Gap of an Ising-like XXZ ferromagnet on the Lieb lattice

Spins ½ sit on the Lieb lattice (each corner site has 4 neighbours; each edge site has 2 neighbours). H sums a term h over the bonds: P + (3/2)Q, where P projects on |↑↑⟩ − |↓↓⟩ and Q on the singlet. Bound the least nonzero level Δ in the limit of large tori.

All bounds are rounded outwards (lower ones down, upper ones up). The percentage width comes from the printed bounds.

In Pauli matrices, h = 5/8 − (5/8)XX′ − (1/8)YY′ − (1/8)ZZ′. The two uniform products of |↑⟩ ± |↓⟩ have zero energy, and overlap by 0 per site.

Upper bounds. Call one ground state's spin 0 and the orthogonal spin 1. Then h gives 01 the energy 5/4, with amplitude −1/4 for 01 ↔ 10. Waves of a few flips become orthogonal to both ground states on large tori. One flip spread evenly over all sites costs 8/3 × 1 = 8/3. The normalized uniform waves of one flip on corner sites and one flip on edge sites have the matrix [[5,−√2/2], [−√2/2,5/2]], whose lowest level gives Δ ≤ 2.31386. The best one-flip Bloch wave found gives Δ ≤ 2.31386.

Lower bounds come from H² ≥ γH. In H², products of disjoint bonds are ≥ 0, and adjacent ones obey {h,h′} ≥ −c(h + h′), with c set by the worse parity sector of three spins:
on ↑↑↑, ↓↓↑, ↓↑↓, ↑↓↓: h + h′ = [[4,−2,0,−2], [−2,5,−3,0], [0,−3,6,−3], [−2,0,−3,5]]/4, {h,h′} = [[8,−10,12,−10], [−10,12,−15,13], [12,−15,18,−15], [−10,13,−15,12]]/16, c = 1/20
Also h ≤ h² ≤ (3/2)h. So each bond is left with γ = 1 − 4 × 0.05, and Δ ≥ 4/5.

Knabe's argument squares the star of bonds at each site, which counts each adjacent pair once and each h² twice. The star of 4 at corner sites has gap (25 − √241)/8 ≥ 1.184 and the star of 2 at edge sites has gap (15 − √33)/8 ≥ 1.156. Then each bond is left with γ = 1.184 + 1.156 − 3/2, and Δ ≥ 21/25.
The octagons of bonds have gap ≥ 1.999. Square each instead, with weight 1/2 so that no product is overcounted, correct the count of h², and pay c for the adjacent pairs left over. Then each bond is left with γ = 1 × 1.999 − 2 × 0.05, and Δ ≥ 1.899.

A semidefinite program instead splits H² − γH, sharing out its nearby products and each P and Q among clusters so that every cluster's operator is ≥ 0:
clusters added | shapes so far | unknown weights | Δ ≥ | seconds
three connected sites | 2 | 4 | 1.09 | 0.02
a site with its neighbours and all their mutual bonds | 3 | 7 | 1.18 | 0.03
loops of 8 sites | 4 | 15 | 2.274 | 0.5
all connected sets of 4 | 6 | 27 | 2.276 | 0.6
all connected sets of 5 | 11 | 69 | 2.31385 | 0.8
Without the products of disjoint bonds, the last row would give 1.19.

So 2.31385 ≤ Δ ≤ 2.31386, a width of under 0.001% of the upper bound.